Which orbitals need the T2′ condition

Example 1: the singlet C₂H₅P (SMILES CC[P]) with its C2–H7 and C2–H8 bonds stretched to 1.75 Å, in STO-3G

The singlet C₂H₅P (SMILES CC[P], with its heavy atoms numbered from the left), with its C2–H7 and C2–H8 bonds stretched from 1.09 to 1.75 Å. Its nuclei are fixed at these points, in Å:
C1 −0.377 1.582 0
C2 0.614 0.421 0
P −0.19 −1.244 0
H4 −1.013 1.542 −0.882
H5 −1.013 1.542 0.882
H6 0.156 2.531 0
H7 1.649 0.51 −1.409
H8 1.649 0.51 1.409
We keep 18 electrons in 17 localized RHF/STO-3G orbitals, and freeze 14 core electrons. Filled in Hartree–Fock: 1 = σ(C1–C2), 2 = σ(C1–H4), 3 = σ(C1–H5), 4 = σ(C1–H6), 5 = σ(C2–P), 6 = σ(C2–H7), 7 = σ(C2–H8), 8 = s(P), 9 = p(P). Empty: 10 = σ*(C1–C2), 11 = σ*(C1–H4), 12 = σ*(C1–H5), 13 = σ*(C1–H6), 14 = σ*(C2–P), 15 = σ*(C2–H7), 16 = σ*(C2–H8), 17 = pz(P).

H is the Hamiltonian in these orbitals, defined by its integrals rounded to doubles, and E₀ is its lowest singlet energy, in this finite basis and not the continuum. Energies are in millihartree, measured from the Hartree–Fock energy, rounded to −414.22664 hartree. Hartree–Fock means the solution that our iterations reach, which need not be the lowest. Bounds are proved, rounding errors included, and other numbers are only computed. The bounds are rounded outwards, and the windows between them come from the printed numbers, as do percentages. A solve can stop short of its optimum, usually by under 0.1 millihartree, so two solves of the same program can differ slightly.

A lower bound L comes from a semidefinite program that writes H − L as a sum of squares, plus terms that vanish at this electron number and spin. The P, Q and G conditions supply the squares O†O in which O is a sum of terms a_p a_q (P), of terms a†_p a†_q (Q), or of terms a†_p a_q and a constant (G). The T2′ condition supplies (C + u)†(C + u) + (C + v)(C + v)†, whose three-body parts cancel. Here C is a sum of cubic terms a†_p a_q a_r, and u and v are sums of single annihilators. We use the doublet part of T2′, in which C has spin ½ and is a sum of terms E_pq a_r, where E_pq = a†_p↑ a_q↑ + a†_p↓ a_q↓. The dual program minimizes the energy over one- and two-electron density matrices that give the vanishing terms a zero mean and no allowed square a negative one. No real state need have these relaxed density matrices. A square's mean is a quadratic form in its coefficients, so each condition says that this form's matrix has no negative eigenvalue. To write it, we normal-order the terms with respect to Hartree–Fock, and count distinct products of spin-orbital operators as orthonormal.

An upper bound comes from a trial state, for which we try two or more choices of orbitals and starting point, suggested by a rough solve with T2′, and keep the most promising. Apart from the bound, we compute the state's second-order perturbation correction, from a random sample of its terms if there are too many to sum.

A selected-CI trial state of about 1.8 million determinants in localized orbitals gives E₀ ≤ −282.6, and second-order perturbation theory would lower its energy by 0.39. P, Q and G give E₀ ≥ −390.0, so the window between the bounds is 107.4 wide.

The whole T2′ matrix has rows for 17³ = 4913 index triples pqr. It gives E₀ ≥ −292.9, a window of 10.3. To see which orbitals it needs, we now allow only the triples with all three indices in a set A, and let u and v range over all orbitals. Each round tries adding each group of orbitals to A, and also loosening the rule so that a triple needs one index fewer in A, and keeps the change that gains most per new triple. Where two tries are the same up to symmetry, we may solve just one. We stop once we have 94% of the whole matrix's gain or 70% of its triples, or when only one group is left. A group's change in occupation is the sum of |occupation − Hartree–Fock occupation| over its orbitals.
group | orbitals | change in occupation in the trial state | in the relaxed density matrices of P, Q and G
σ(C1–C2) | 1, 10 | 0.065 | 0.113
σ(C1–H4) | 2, 11 | 0.047 | 0.075
σ(C1–H5) | 3, 12 | 0.047 | 0.075
σ(C1–H6) | 4, 13 | 0.046 | 0.074
σ(C2–P) | 5, 14 | 0.076 | 0.128
σ(C2–H7) | 6, 15 | 0.423 | 0.587
σ(C2–H8) | 7, 16 | 0.423 | 0.587
s(P) | 8 | 0.010 | 0.030
p(P) | 9 | 0.970 | 0.971
pz(P) | 17 | 0.946 | 0.903

Before trying a change, we find the lowest and the fifth-lowest eigenvalue of the enlarged T2′ matrix at the present relaxed density matrices, in thousandths. A negative eigenvalue is a violation, and any above −0.05 is shown as 0. We also find the excess pair energy: how much lower the relaxed density matrices put the mean of H's double excitations ij → ab, from occupied to empty orbitals, than the trial state does. It counts the excitations whose four indices would contain an allowed triple for the first time. We leave it out where it is negligible for every change, and altogether if the relaxed one-electron density matrix, with either none or all of the triples, is far from the trial state's.

We start with p(P) and pz(P), where the trial state changes the occupations most. That allows 2³ = 8 triples and gives E₀ ≥ −390.0, a window of 107.4.

Round 1, with A = {9, 17}.
change | new triples | lowest eigenvalue | fifth | excess pair energy
σ(C1–C2) | 56 | −0.2 | 0 | 5.4
σ(C1–H4) | 56 | −0.5 | 0 | 4.2
σ(C1–H5) | 56 | −0.5 | 0 | 4.2
σ(C1–H6) | 56 | −0.7 | 0 | 4.2
σ(C2–P) | 56 | −5.8 | 0 | 5.8
σ(C2–H7) | 56 | −32.0 | −12.1 | 1.9
σ(C2–H8) | 56 | −32.0 | −12.1 | 1.9
s(P) | 19 | 0 | 0 | 1.7
looser rule | 180 | −26.3 | −1.6 | 2.6
Gains (here and below, from the unrounded bounds), largest first: σ(C2–H7) 3.9, σ(C2–H8) 3.9, looser rule 0.83, σ(C2–P) 0.61, σ(C1–C2) 0.00, σ(C1–H4) 0.00, σ(C1–H5) 0.00, σ(C1–H6) 0.00, s(P) 0.00.
We add σ(C2–H7), which allows 4³ = 64 triples and gives E₀ ≥ −386.0, a window of 103.4.

Round 2, with A = {6, 9, 15, 17}.
change | new triples | lowest eigenvalue | fifth | excess pair energy
σ(C1–C2) | 152 | −11.1 | −6.8 | 9.8
σ(C1–H4) | 152 | −8.4 | −2.7 | 4.6
σ(C1–H5) | 152 | −9.0 | −4.2 | 4.6
σ(C1–H6) | 152 | −8.5 | −3.5 | 4.5
σ(C2–P) | 152 | −20.4 | −10.8 | 10.2
σ(C2–H8) | 152 | −82.1 | −56.2 | 5.3
s(P) | 61 | −2.6 | 0 | 2.5
looser rule | 624 | −70.8 | −41.8 | 12.9
Gains, largest first: looser rule 11.2, σ(C2–H8) 10.0, σ(C2–P) 4.1, σ(C1–C2) 2.0, σ(C1–H5) 1.3, σ(C1–H6) 0.85, σ(C1–H4) 0.56, s(P) 0.40.
We add σ(C2–H8), which allows 6³ = 216 triples and gives E₀ ≥ −376.1, a window of 93.5.

Round 3, with A = {6, 7, 9, 15–17}.
change | new triples | lowest eigenvalue | fifth | excess pair energy
σ(C1–C2) | 296 | −19.6 | −15.3 | 16.7
σ(C1–H4) | 296 | −11.3 | −7.9 | 5.1
σ(C1–H5) | 296 | −11.3 | −7.9 | 5.1
σ(C1–H6) | 296 | −10.4 | −8.4 | 4.9
σ(C2–P) | 296 | −31.2 | −21.1 | 16.7
s(P) | 127 | −7.3 | −3.7 | 3.4
looser rule | 1188 | −44.9 | −28.2 | 19.8
Gains, largest first: looser rule 18.6, σ(C2–P) 11.2, σ(C1–C2) 6.1, σ(C1–H4) 1.7, σ(C1–H5) 1.7, σ(C1–H6) 1.4, s(P) 1.2.
We add σ(C2–P), which allows 8³ = 512 triples and gives E₀ ≥ −364.9, a window of 82.3.

Round 4, with A = {5–7, 9, 14–17}.
change | new triples | lowest eigenvalue | fifth | excess pair energy
σ(C1–C2) | 488 | −34.1 | −20.7 | 15.3
σ(C1–H4) | 488 | −13.3 | −9.9 | 5.4
σ(C1–H5) | 488 | −13.3 | −9.9 | 5.4
σ(C1–H6) | 488 | −14.4 | −10.3 | 5.3
s(P) | 217 | −13.8 | −6.4 | 4.0
looser rule | 1728 | −42.9 | −28.4 | 13.8
Gains, largest first: looser rule 27.8, σ(C1–C2) 20.3, s(P) 7.3, σ(C1–H4) 2.8, σ(C1–H5) 2.8, σ(C1–H6) 2.6.
We add σ(C1–C2), which allows 10³ = 1000 triples and gives E₀ ≥ −344.6, a window of 62.0.

Round 5, with A = {1, 5–7, 9, 10, 14–17}.
change | new triples | lowest eigenvalue | fifth | excess pair energy
σ(C1–H4) | 728 | −19.0 | −12.3 | 7.0
σ(C1–H5) | 728 | −19.0 | −12.3 | 7.0
σ(C1–H6) | 728 | −20.7 | −11.3 | 6.9
s(P) | 331 | −13.8 | −5.8 | 3.0
looser rule | 2100 | −27.3 | −21.2 | 8.5
Gains, largest first: looser rule 22.7, s(P) 9.7, σ(C1–H4) 7.8, σ(C1–H5) 7.8, σ(C1–H6) 7.3.
We add s(P), which allows 11³ = 1331 triples and gives E₀ ≥ −334.9, a window of 52.3.

Round 6, with A = {1, 5–10, 14–17}.
change | new triples | lowest eigenvalue | fifth | excess pair energy
σ(C1–H4) | 866 | −20.1 | −12.2 | 7.0
σ(C1–H5) | 866 | −20.1 | −12.2 | 7.0
σ(C1–H6) | 866 | −22.1 | −11.9 | 6.8
looser rule | 2178 | −23.2 | −19.8 | 5.6
Gains, largest first: looser rule 16.2, σ(C1–H4) 8.0, σ(C1–H5) 8.0, σ(C1–H6) 7.7.
We add σ(C1–H4), which allows 13³ = 2197 triples and gives E₀ ≥ −326.9, a window of 44.3.

Round 7, with A = {1, 2, 5–11, 14–17}.
change | new triples | lowest eigenvalue | fifth | excess pair energy
σ(C1–H5) | 1178 | −22.4 | −12.4 | 12.1
σ(C1–H6) | 1178 | −24.4 | −12.4 | 11.9
looser rule | 2028 | −21.6 | −16.2 | 10.0
Gains, largest first: looser rule 19.5, σ(C1–H5) 13.6, σ(C1–H6) 13.3.
We add σ(C1–H5), which allows 15³ = 3375 triples and gives E₀ ≥ −313.3, a window of 30.7.

So 69% of the triples gain 76.7 of the possible 97.1, or 79%.

Example 2: methaneselenol with its C–Se–H6 angle at 145°, in 6-31G*

The definitions and methods carry over from above, with every symbol now referring to this example.

Methaneselenol (CH₄Se, SMILES C[SeH]), with its C–Se–H6 angle set to 145°. Its nuclei are fixed at these points, in Å:
C −0.772 −1.356 0
Se 0.177 0.356 0
H3 −0.515 −1.915 0.896
H4 −1.834 −1.122 0
H5 −0.515 −1.915 −0.896
H6 1.477 0.99 0
We keep 14 electrons in 39 localized RHF/6-31G* orbitals, and freeze 30 core electrons. Filled in Hartree–Fock: 1 = σ(C–Se), 2 = σ(C–H3), 3 = σ(C–H4), 4 = σ(C–H5), 5 = sp(Se), 6 = pz(Se), 7 = σ(Se–H6). Empty: 8 = σ*(C–Se), 9 = σ*(C–H3), 10 = σ*(C–H4), 11 = σ*(C–H5), 12 = σ*(Se–H6). Outer (empty, and beyond the valence shells): 13–21 = s, px, py, pz, dxy, dyz, dz², dxz, dx²−y² on C; 22–35 = s, px, py, pz, dxy, dyz, dz², dxz, dx²−y², dxy′, dyz′, dz²′, dxz′, dx²−y²′ on Se; 36 = s on H3; 37 = s on H4; 38 = s on H5; 39 = s on H6.

Energies are in millihartree, measured from the Hartree–Fock energy, rounded to −2439.65787 hartree.

A selected-CI trial state of about 1 million determinants in localized orbitals gives E₀ ≤ −277.3, and second-order perturbation theory would lower its energy by 7.4. P, Q and G give E₀ ≥ −372.5, so the window between the bounds is 95.2 wide.

The whole T2′ matrix has rows for 39³ = 59319 index triples pqr. It gives E₀ ≥ −287.3, a window of 10.0. To see which orbitals it needs, we now allow only the triples with at least two indices in a set A, and let u and v range over all orbitals.
group | orbitals | change in occupation in the trial state | in the relaxed density matrices of P, Q and G
σ(C–Se) | 1, 8 | 0.109 | 0.175
σ(C–H3) | 2, 9 | 0.053 | 0.078
σ(C–H4) | 3, 10 | 0.054 | 0.078
σ(C–H5) | 4, 11 | 0.053 | 0.078
filled(Se) | 5, 6 | 0.079 | 0.191
σ(Se–H6) | 7, 12 | 0.083 | 0.131
outer s(C) | 13 | 0.001 | 0.002
outer p(C) | 14–16 | 0.012 | 0.020
outer d(C) | 17–21 | 0.016 | 0.025
outer s(Se) | 22 | 0.006 | 0.012
outer p(Se) | 23–25 | 0.020 | 0.032
outer d(Se) | 26–35 | 0.054 | 0.089
outer(H) | 36–39 | 0.010 | 0.016

Round 1, with A empty.
change | new triples | lowest eigenvalue | fifth | excess pair energy
σ(C–Se) | 452 | −0.4 | 0 | 18.2
σ(C–H3) | 452 | −1.3 | −0.1 | 10.3
σ(C–H4) | 452 | −1.3 | −0.4 | 10.4
σ(C–H5) | 452 | −1.3 | −0.1 | 10.3
filled(Se) | 452 | −1.1 | 0 | 16.6
σ(Se–H6) | 452 | −3.7 | −0.2 | 10.1
outer s(C) | 115 | 0 | 0 | 0.2
outer p(C) | 999 | 0 | 0 | 1.7
outer d(C) | 2675 | −0.5 | −0.4 | 10.0
outer s(Se) | 115 | 0 | 0 | 0.5
outer p(Se) | 999 | 0 | 0 | 1.0
outer d(Se) | 9700 | −2.5 | −1.7 | 16.6
outer(H) | 1744 | 0 | 0 | 1.6
Gains (here and below, from the unrounded bounds), largest first: outer d(Se) 0.74, σ(Se–H6) 0.18, outer d(C) 0.14, σ(C–H4) 0.02, σ(C–H3) 0.01, σ(C–H5) 0.01, filled(Se) 0.01, σ(C–Se) 0.00, outer s(C) 0.00, outer p(C) 0.00, outer s(Se) 0.00, outer p(Se) 0.00, outer(H) 0.00.
We add σ(Se–H6), which allows 2³ + 3·2²·37 = 452 triples and gives E₀ ≥ −372.3, a window of 95.0.

Round 2, with A = {7, 12}.
change | new triples | lowest eigenvalue | fifth | excess pair energy
σ(C–Se) | 1292 | −8.2 | −6.3 | 22.8
σ(C–H3) | 1292 | −2.8 | −1.5 | 10.8
σ(C–H4) | 1292 | −3.6 | −2.7 | 12.0
σ(C–H5) | 1292 | −2.8 | −1.5 | 10.8
filled(Se) | 1292 | −9.9 | −5.4 | 22.2
outer s(C) | 547 | −0.2 | 0 | 0.3
outer p(C) | 2223 | −0.9 | −0.1 | 2.4
outer d(C) | 4595 | −1.3 | −0.6 | 10.5
outer s(Se) | 547 | −1.0 | −0.2 | 1.3
outer p(Se) | 2223 | −3.1 | −1.0 | 2.1
outer d(Se) | 12940 | −10.0 | −5.4 | 21.0
outer(H) | 3328 | −1.2 | −0.3 | 1.6
looser rule | 8214 | −17.0 | −10.3 | 14.3
Gains, largest first: looser rule 8.9, outer d(Se) 6.2, filled(Se) 5.9, σ(C–Se) 2.0, outer p(Se) 0.48, σ(C–H4) 0.39, σ(C–H3) 0.11, σ(C–H5) 0.11, outer s(Se) 0.11, outer(H) 0.11, outer d(C) 0.08, outer p(C) 0.06, outer s(C) 0.01.
We add filled(Se), which allows 4³ + 3·4²·35 = 1744 triples and gives E₀ ≥ −366.3, a window of 89.0.

Round 3, with A = {5–7, 12}.
change | new triples | lowest eigenvalue | fifth | excess pair energy
σ(C–Se) | 2036 | −12.3 | −8.1 | 24.6
σ(C–H3) | 2036 | −5.5 | −3.4 | 11.5
σ(C–H4) | 2036 | −7.5 | −3.6 | 12.4
σ(C–H5) | 2036 | −5.5 | −3.4 | 11.5
outer s(C) | 931 | −0.3 | −0.2 | 0.5
outer p(C) | 3303 | −1.9 | −1.0 | 2.8
outer d(C) | 6275 | −2.5 | −1.5 | 11.5
outer s(Se) | 931 | −1.9 | −0.7 | 1.4
outer p(Se) | 3303 | −4.4 | −1.9 | 2.4
outer d(Se) | 15700 | −11.0 | −5.3 | 11.8
outer(H) | 4720 | −2.1 | −0.8 | 1.7
looser rule | 14700 | −19.4 | −13.4 | 16.0
Gains, largest first: looser rule 26.1, σ(C–Se) 18.1, outer d(Se) 13.7, outer p(Se) 3.8, σ(C–H4) 2.2, outer d(C) 2.0, σ(C–H3) 1.8, σ(C–H5) 1.8, outer s(Se) 1.3, outer(H) 1.3, outer p(C) 1.2, outer s(C) 0.16.
We add σ(C–Se), which allows 6³ + 3·6²·33 = 3780 triples and gives E₀ ≥ −348.2, a window of 70.9.

Round 4, with A = {1, 5–8, 12}.
change | new triples | lowest eigenvalue | fifth | excess pair energy
σ(C–H3) | 2684 | −8.4 | −5.6 | 15.4
σ(C–H4) | 2684 | −9.3 | −6.0 | 15.9
σ(C–H5) | 2684 | −8.4 | −5.6 | 15.4
outer s(C) | 1267 | −0.4 | −0.3 | 0.6
outer p(C) | 4239 | −2.6 | −1.6 | 3.3
outer d(C) | 7715 | −5.3 | −2.7 | 12.8
outer s(Se) | 1267 | −1.7 | −0.8 | 0.7
outer p(Se) | 4239 | −4.1 | −1.6 | 1.4
outer d(Se) | 17980 | −6.2 | −3.8 | 5.0
outer(H) | 5920 | −2.3 | −1.4 | 1.6
looser rule | 19602 | −16.8 | −11.8 | 16.0
Gains, largest first: looser rule 26.9, outer d(Se) 10.2, σ(C–H4) 6.8, σ(C–H3) 6.4, σ(C–H5) 6.4, outer d(C) 6.4, outer p(Se) 5.4, outer p(C) 2.9, outer(H) 2.5, outer s(Se) 1.9, outer s(C) 0.41.
We add σ(C–H4), which allows 8³ + 3·8²·31 = 6464 triples and gives E₀ ≥ −341.4, a window of 64.1.

Round 5, with A = {1, 3, 5–8, 10, 12}.
change | new triples | lowest eigenvalue | fifth | excess pair energy
σ(C–H3) | 3236 | −8.5 | −5.4 | 14.0
σ(C–H5) | 3236 | −8.5 | −5.4 | 14.0
outer s(C) | 1555 | −0.6 | −0.4 | 0.6
outer p(C) | 5031 | −2.5 | −1.8 | 3.2
outer d(C) | 8915 | −5.9 | −2.9 | 11.3
outer s(Se) | 1555 | −1.6 | −0.7 | 0.5
outer p(Se) | 5031 | −3.8 | −1.5 | 1.0
outer d(Se) | 19780 | −5.8 | −3.4 | 3.6
outer(H) | 6928 | −2.0 | −1.5 | 1.3
looser rule | 23064 | −14.1 | −8.9 | 13.7
Gains, largest first: looser rule 34.0, σ(C–H3) 13.0, σ(C–H5) 13.0, outer d(C) 11.3, outer d(Se) 10.8, outer p(Se) 5.7, outer p(C) 4.6, outer(H) 3.5, outer s(Se) 2.1, outer s(C) 0.76.
We add σ(C–H3), which allows 10³ + 3·10²·29 = 9700 triples and gives E₀ ≥ −328.4, a window of 51.1.

Round 6, with A = {1–3, 5–10, 12}.
change | new triples | lowest eigenvalue | fifth | excess pair energy
σ(C–H5) | 3692 | −7.9 | −4.3 | 14.2
outer s(C) | 1795 | −0.5 | −0.3 | 0.5
outer p(C) | 5679 | −2.2 | −1.5 | 2.3
outer d(C) | 9875 | −4.3 | −2.2 | 7.3
outer s(Se) | 1795 | −1.5 | −0.6 | 0.3
outer p(Se) | 5679 | −3.6 | −1.3 | 0.5
outer d(Se) | 21100 | −5.2 | −2.7 | 1.9
outer(H) | 7744 | −1.6 | −1.2 | 0.8
looser rule | 25230 | −9.3 | −6.1 | 9.4
Gains, largest first: looser rule 32.6, σ(C–H5) 22.1, outer d(C) 12.6, outer d(Se) 10.6, outer p(Se) 5.8, outer p(C) 5.5, outer(H) 4.3, outer s(Se) 2.1, outer s(C) 1.1.
We add σ(C–H5), which allows 12³ + 3·12²·27 = 13392 triples and gives E₀ ≥ −306.3, a window of 29.0.

Round 7, with A = {1–12}.
change | new triples | lowest eigenvalue | fifth
outer s(C) | 1987 | −0.4 | −0.2
outer p(C) | 6183 | −1.1 | −0.8
outer d(C) | 10595 | −1.4 | −0.9
outer s(Se) | 1987 | −1.4 | −0.5
outer p(Se) | 6183 | −3.3 | −1.2
outer d(Se) | 21940 | −4.7 | −2.0
outer(H) | 8368 | −1.3 | −0.6
looser rule | 26244 | −5.8 | −2.6
Gains, largest first: looser rule 18.0, outer d(Se) 9.1, outer p(Se) 5.5, outer d(C) 5.0, outer(H) 4.1, outer p(C) 3.9, outer s(Se) 2.0, outer s(C) 1.0.
We add outer s(Se), which allows 13³ + 3·13²·26 = 15379 triples and gives E₀ ≥ −304.3, a window of 27.0.

Round 8, with A = {1–12, 22}.
change | new triples | lowest eigenvalue | fifth
outer s(C) | 2065 | −0.4 | −0.2
outer p(C) | 6381 | −1.1 | −0.8
outer d(C) | 10865 | −1.4 | −0.9
outer p(Se) | 6381 | −2.3 | −1.0
outer d(Se) | 22180 | −4.7 | −2.0
outer(H) | 8608 | −1.2 | −0.6
looser rule | 26364 | −5.1 | −2.6
Gains, largest first: looser rule 16.1, outer d(Se) 8.8, outer d(C) 5.0, outer p(Se) 4.4, outer(H) 3.9, outer p(C) 3.8, outer s(C) 1.0.
We add outer p(Se), which allows 16³ + 3·16²·23 = 21760 triples and gives E₀ ≥ −299.9, a window of 22.6.

Round 9, with A = {1–12, 22–25}.
change | new triples | lowest eigenvalue | fifth
outer s(C) | 2227 | −0.4 | −0.2
outer p(C) | 6759 | −1.0 | −0.7
outer d(C) | 11315 | −1.3 | −0.8
outer d(Se) | 22180 | −3.2 | −1.5
outer(H) | 9040 | −1.2 | −0.5
looser rule | 25392 | −3.4 | −2.2
Gains, largest first: looser rule 12.0, outer d(Se) 6.4, outer d(C) 4.7, outer(H) 3.5, outer p(C) 3.4, outer s(C) 0.97.
We add outer p(C), which allows 19³ + 3·19²·20 = 28519 triples and gives E₀ ≥ −296.5, a window of 19.2.

Round 10, with A = {1–12, 14–16, 22–25}.
change | new triples | lowest eigenvalue | fifth
outer s(C) | 2281 | −0.1 | −0.1
outer d(C) | 11225 | −1.0 | −0.6
outer d(Se) | 21100 | −2.8 | −1.3
outer(H) | 9040 | −0.8 | −0.3
looser rule | 22800 | −2.9 | −1.5
Gains, largest first: looser rule 8.8, outer d(Se) 5.4, outer d(C) 3.4, outer(H) 2.6, outer s(C) 0.42.
We loosen the rule to at least one index in A, which allows 39³ − 20³ = 51319 triples and gives E₀ ≥ −287.7, a window of 10.4.

So 87% of the triples gain 84.8 of the possible 85.2, or 100%.